Replacing the long-range repulsion in 2,6-naphthoquinodimethane by a short-range lower bound

The molecule is C₁₂H₁₀, with the SMILES C=C1C=CC2=CC(=C)C=CC2=C1. Its 12 carbons, numbered in that order, have one π orbital each, and the 13 bonds are 1–2–…–8, 9–10–11–12, 2–12, 5–11 and 7–9. The Hamiltonian is H = −Σ tᵢⱼhᵢⱼ + U Σ nᵢ↑nᵢ↓ + Σ Vᵢⱼ(nᵢ − 1)(nⱼ − 1), where hᵢⱼ = Σσ (c†ᵢσ cⱼσ + h.c.) hops along a bond. The hopping tᵢⱼ is 2.6 eV on 1–2, 3–4, 5–6, 7–8, 9–10 and 11–12, and 2.2 eV on the other bonds, with U = 11.26 eV. The geometry is idealized as flat, with bonds of 1.4 Å, regular rings and radial bonds from the rings. The last sum has each pair of atoms once. At r Å apart, Vᵢⱼ is Ohno's form U/√(1 + (Ur/14.4)²) rounded to 0.01 eV, which at the shortest distances gives 7.59 eV at 1.40 Å, 5.25 eV at 2.425 Å and 4.68 eV at 2.80 Å.

E₀ is the lowest energy of this finite Pariser–Parr–Pople model with 12 π electrons. How much of the repulsion can a short-range model keep, while staying below it as an operator?

Bounds are rounded outwards (lower ones down, upper ones up), and the uniform repulsion W is rounded down. Errors come from the printed numbers.

Up to one-body terms the repulsion is ½Σᵢⱼ Vᵢⱼnᵢnⱼ, with Vᵢᵢ = U. Its rows for inequivalent atoms are:
atom 1: 11.26, 7.59, 5.25, 3.67, 3.28, 2.51, 2.20, 1.82, 2.31, 2.87, 3.67, 5.25
atom 2: 7.59, 11.26, 7.59, 5.25, 4.68, 3.28, 2.77, 2.20, 2.87, 3.67, 5.25, 7.59
atom 3: 5.25, 7.59, 11.26, 7.59, 5.25, 3.67, 2.87, 2.31, 2.77, 3.28, 4.68, 5.25
atom 4: 3.67, 5.25, 7.59, 11.26, 7.59, 5.25, 3.67, 2.87, 3.28, 3.67, 5.25, 4.68
atom 5: 3.28, 4.68, 5.25, 7.59, 11.26, 7.59, 5.25, 3.67, 4.68, 5.25, 7.59, 5.25
atom 6: 2.51, 3.28, 3.67, 5.25, 7.59, 11.26, 7.59, 5.25, 5.25, 4.68, 5.25, 3.67

Put xᵢ = nᵢ − 1, so that Σxᵢ = 0; all eigenvalues below are on such neutral vectors. If V − W is positive semidefinite on them, dropping ½x·(V − W)x can only lower the energy. This is Onsager's argument, and it leaves the repulsion W and a one-body potential. The simpler model's ground state, tried in the full H, also gives an upper bound. A uniform on-site W can be as large as V's least eigenvalue, 1.623 eV, whose charge pattern is (0.06, −0.27, 0.22, −0.26, 0.49, −0.27, 0.27, −0.06, −0.22, 0.26, −0.49, 0.27). With W = 1.62 eV, the dropped term's mean in H's numerical ground state is spread over V's eigenvectors as follows.

eigenvalue v | ⟨x²⟩ along it | ½(v − 1.62)⟨x²⟩
1.623 | 0.7460 | 0.001
2.058 | 0.6291 | 0.138
2.530 | 0.5085 | 0.231
2.760 | 0.6322 | 0.360
3.326 | 0.5921 | 0.505
4.347 | 0.5010 | 0.683
5.833 | 0.2766 | 0.583
6.702 | 0.1581 | 0.402
10.972 | 0.1773 | 0.829
11.403 | 0.1070 | 0.523
20.555 | 0.0752 | 0.712

A small semidefinite program then chooses, for each of three ranges, a W that is positive semidefinite on neutral vectors and makes that mean nearly least, and V − W ⪰ 0 is checked exactly after rounding. The table has one entry of each symmetry class where some W isn't 0.

atom or pair | V | W on-site | W up to one bond | W up to two bonds
1 | 11.26 | 5.89 | 5.05 | 8.14
2 | 11.26 | 0.23 | 3.81 | 5.27
3 | 11.26 | 2.46 | 4.17 | 6.08
4 | 11.26 | 2.68 | 4.55 | 5.79
5 | 11.26 | 0.23 | 3.49 | 5.20
6 | 11.26 | 3.68 | 3.48 | 6.04
1–2 | 7.59 | 0 | 1.22 | 3.37
2–3 | 7.59 | 0 | 1.03 | 2.36
2–12 | 7.59 | 0 | 1.13 | 2.30
3–4 | 7.59 | 0 | 1.34 | 2.37
4–5 | 7.59 | 0 | 1.16 | 2.33
5–6 | 7.59 | 0 | 0.62 | 2.29
5–11 | 7.59 | 0 | 1.06 | 1.91
1–3 | 5.25 | 0 | 0 | 1.55
1–12 | 5.25 | 0 | 0 | 1.41
2–4 | 5.25 | 0 | 0 | 0.10
2–11 | 5.25 | 0 | 0 | 0.06
3–5 | 5.25 | 0 | 0 | 0.51
3–12 | 5.25 | 0 | 0 | 0.52
4–6 | 5.25 | 0 | 0 | 0.94
4–11 | 5.25 | 0 | 0 | 0.33
5–12 | 5.25 | 0 | 0 | 0.55

Each interacting model's energy is certified by Barta's inequality in Lieb's cone of spin-reflection-positive states, in about 13 s. The best determinant found, which breaks spin symmetry with |n↑ − n↓| up to 0.57, gives −25.455 eV, which is 1.772 eV above the last row's upper bound. Errors are measured from that bound, as shares of this correlation energy.

W | largest eigenvalue of V − W | dropped term's mean in H's state | Σ⟨nᵢ↑nᵢ↓⟩ in the simpler model | E₀ ≥ | E₀ ≤ | lower bound's error
none (Hartree) | 20.56 | 8.534 | 3.00 | −37.742 | −24.682 | 593%
uniform on-site | 18.94 | 4.967 | 2.68 | −33.145 | −25.876 | 334%
on-site | 18.05 | 3.381 | 2.44 | −31.241 | −26.367 | 227%
up to one bond | 14.32 | 1.897 | 2.39 | −29.376 | −26.886 | 121%
up to two bonds | 8.44 | 0.729 | 2.26 | −27.997 | −27.181 | 43%
all of V | 0.00 | 0.000 | 2.20 | −27.228 | −27.227 | –

Cutting V off in the fluctuations x, while keeping the one-body potential, isn't safe. Taking U alone or U and the bonds' Vᵢⱼ as W leaves least eigenvalues of −9.64 and −11.95 eV in V − W, and gives energies of about −15.843 and −40.409 eV, the first of which is above E₀.